Exactly solvable pieces for the mixed-spin (1/2, 3/2) Heisenberg model on the centred pyrochlore lattice, J = (1, 1)

Spins 1/2 (A sites) and 3/2 (B sites) sit on the infinite centred pyrochlore lattice (an extra site inside every tetrahedron). Its 3D cell has six sites (A1 to A4, B1, B2), and A2(0,1,0) is A2 shifted by (0,1,0) cells. Each cell's 20 bonds form two symmetry classes:
class 1, J₁ = 1: A1–A2, A1–A2(0,1,0), A1–A3, A1–A3(1,0,0), A1–A4, A1–A4(0,0,−1), A2–A3, A2–A3(1,−1,0), A2–A4, A2–A4(0,−1,−1), A3–A4, A3–A4(−1,0,−1) (making a connected net)
class 2, J₂ = 1: A1–B1, A1–B2, A2–B1(0,−1,0), A2–B2, A3–B1(−1,0,0), A3–B2, A4–B1(0,0,1), A4–B2 (spokes, making a connected net)
H = Σ J Sᵢ·Sⱼ counts each bond once, with ħ = 1. Bound the ground-state energy per site, e.

Decimal bounds are rounded outwards (lower ones down, upper ones up). Gaps and percentages come from the printed numbers.

Let cₖ be the mean of ⟨S·S⟩ over class k. The classes have 2 and 4/3 bonds per site, so e = 2c₁ + (4/3)c₂. An operator inequality on a small piece, averaged over its symmetry copies, constrains c₁ and c₂ in any state. Minimizing e under such constraints gives a lower bound. A piece's sites are numbered as listed, and a sum of spins shares its letter with its quantum number.

Single bonds allow −3/4 ≤ c₁ ≤ 1/4 for spins 1/2 and 1/2 and −5/4 ≤ c₂ ≤ 3/4 for spins 1/2 and 3/2, so e ≥ −19/6, with the optimum c = (−3/4, −5/4).

Stars.
(a) On the four-arm star {A1, A2, A3, B1, B2}, K = S₂+S₃+S₄+S₅ and T = S₁+K give S₁·K = (1/2)T(T+1) − (1/2)K(K+1) − 3/8, with minimum −5/2 at (K, T) = (4, 7/2) (next −2 at (3, 5/2), then −3/2 at (2, 3/2)). Its bonds 1–2, 1–3 (class 1) and 1–4, 1–5 (class 2) give 2c₁ + 2c₂ ≥ −5/2, which the last optimum's −4 violates.
(b) On the eight-arm star {A1, A2, A3, A4, A2(0,1,0), A3(1,0,0), A4(0,0,−1), B1, B2}, K = S₂+…+S₉ and T = S₁+K give S₁·K = (1/2)T(T+1) − (1/2)K(K+1) − 3/8, with minimum −7/2 at (K, T) = (6, 11/2) (next −3 at (5, 9/2), then −5/2 at (4, 7/2)). Its bonds 1–2, 1–3, 1–4, 1–5, 1–6, 1–7 (class 1) and 1–8, 1–9 (class 2) give 6c₁ + 2c₂ ≥ −7/2, which the last optimum's −7 violates.
By (a) and (b), e = (1/2)(2c₁ + 2c₂) + (1/6)(6c₁ + 2c₂) ≥ −5/4 − 7/12 = −11/6, now at c = (−1/4, −1).

Simplices.
(c) On the 5-site simplex {A1, A2, A3, A4, B2}, T = S₁+…+S₅ gives (the sum of all pairs' products among S₁, S₂, S₃, S₄, S₅) = (1/2)T(T+1) − 27/8, with minimum −3 at T = 1/2 (next −3/2 at 3/2, then 1 at 5/2). Its bonds 1–2, 1–3, 1–4, 2–3, 2–4, 3–4 (class 1) and 1–5, 2–5, 3–5, 4–5 (class 2) give 6c₁ + 4c₂ ≥ −3, which the last optimum's −11/2 violates.
By (c), e = (1/3)(6c₁ + 4c₂) ≥ −1, now at c = (1/6, −1).

Complete multipartite pieces gain nothing, as c = (1/6, −1) still satisfies all 5 inequalities kept for these pieces, which aren't listed here.

Pieces with weighted inner bonds.
(d) On the bow tie {A1, A2, B2, A2(0,1,0), B1}, K = S₂+S₃, L = S₄+S₅, M = K+L and T = S₁+M give 4S₁·M + S₄·S₅ + S₂·S₃ = 2T(T+1) − 2M(M+1) + (1/2)L(L+1) + (1/2)K(K+1) − 6, with minimum −17/2 at (K, L, M, T) = (1, 1, 2, 3/2), (1, 2, 3, 5/2) and (2, 2, 4, 7/2) (next −13/2), up to swapping like groups of sites. Its bonds 1–2, 1–4 (class 1) and 1–3, 1–5, 2–3, 4–5 (class 2), counted with their weights, give 8c₁ + 10c₂ ≥ −17/2, which the last optimum's −26/3 violates.
(e) On the 9-site piece {A1, A2, A3, A4, B2, A2(0,1,0), A3(1,0,0), A4(0,0,−1), B1}, K = S₂+S₃+S₄+S₅, L = S₆+S₇+S₈+S₉, M = K+L and T = S₁+M give 2S₁·M + S₆·S₇ + S₆·S₈ + S₆·S₉ + S₇·S₈ + S₇·S₉ + S₈·S₉ + S₂·S₃ + S₂·S₄ + S₂·S₅ + S₃·S₄ + S₃·S₅ + S₄·S₅ = T(T+1) − M(M+1) + (1/2)L(L+1) + (1/2)K(K+1) − 27/4, with minimum −7 at (K, L, M, T) = (0, 1, 1, 1/2) and (1, 1, 2, 3/2) (next −6), up to swapping like groups of sites. Its twelve class-1 and eight class-2 bonds, counted with their weights, give 18c₁ + 10c₂ ≥ −7, which the last optimum's −7 just meets.
By (d) and (e), e = (1/25)(8c₁ + 10c₂) + (7/75)(18c₁ + 10c₂) ≥ −17/50 − 49/75 = −149/150, now at c = (3/20, −97/100).

Trial states give upper bounds.
Point the spins in a plane, with A1 at 0°, A2 at 0°, A3 at 60°, A4 at 300°, B1 at 180°, B2 at 180° in every cell. Then c₁ = (1/24)cos 0° + (1/6)cos 60° + (1/24)cos 120° and c₂ = (3/8)cos 120° + (3/8)cos 180°, so e ≤ −13/24 < −0.5416.
Put B1 and B2 down and A1, A2, A3 and A4 up in every cell. Then 0 of 12 and 8 of 8 bonds are antiparallel, so c = (1/4, −3/4) and e ≤ −1/2 = −0.5.
On each antiparallel bond, with i up and j down, now apply exp(−2iθ SˣᵢSʸⱼ), and write s = sin θ, u = cos θ. These gates commute, and a partner of spin S shortens a site's mean spin by u^(2S). Summing 2S over a site's partners gives m = 6 (A1, A2, A3, A4) and 4 (B1, B2). With g = uᵐ⁻¹, a gated bond's ⟨S·S⟩ is multiplied by gᵢgⱼ + s(gᵢ + gⱼ), and any other's by u^(2S) for each partner that its ends don't share:
  c₁ = (1/4)u⁶
  c₂ = −(3/4)u⁸ − (3/4)su³ − (3/4)su⁵
At s = 0.29, c ≈ (0.19208, −0.89304) and e ≤ −0.8065.
Or isolate the triangles {A1, A2(0,1,0), B1} and {A3, A4, B2}, repeated in every cell. Rotation-averaged ground states make all other bonds vanish. On {A1, A2(0,1,0), B1}, T = S₁+S₂+S₃ gives S₁·S₂ + S₁·S₃ + S₂·S₃ = (1/2)T(T+1) − 21/8, with minimum −9/4 at T = 1/2. So e ≤ (−2 × 9/4)/6 = −3/4 = −0.75.

Each row keeps the pieces above it, except in the last column. Gaps run from the exact fractions above to the −0.8065 of the gated state, relative to its magnitude.
pieces added | inequalities kept for these pieces (the strongest for each left side) | e ≥ | gap | e ≥ from these and single bonds
single bonds | 4 | −3.1667 | 293% | −3.1667
stars | 6 | −1.8334 | 127% | −1.8334
simplices | 4 | −1.0000 | 24% | −1.0000
complete multipartite pieces | 5 | −1.0000 | 24% | −1.2500
pieces with weighted inner bonds | 77 | −0.9934 | 23% | −0.9934
The last column also rests on:
  4c₁ ≥ −2, from equal weights on the square {A1, A2, A3, A4} (opposite corners first)
  5c₁ + 4c₂ ≥ −13/4, from equal weights on the triangular bipyramid {A3, A4, B2, A1, A2}
  for complete multipartite pieces, e = (1/12)(4c₁) + (1/3)(5c₁ + 4c₂) ≥ −1/6 − 13/12 = −5/4
Of the inequalities kept in all rows together, 85 aren't printed above, as no bound in the table needs them.

So −0.9934 ≤ e ≤ −0.8065. The gated state leaves slack 1.1062 in (d) and 1.5270 in (e). Multiplied by 1/25 and 7/75, that is 24% and 76% of the gap of 0.1869. With e ≤ −0.8065, single bonds and the lettered inequalities force c₁ ≥ −0.318; −1.050 ≤ c₂ ≤ −0.129.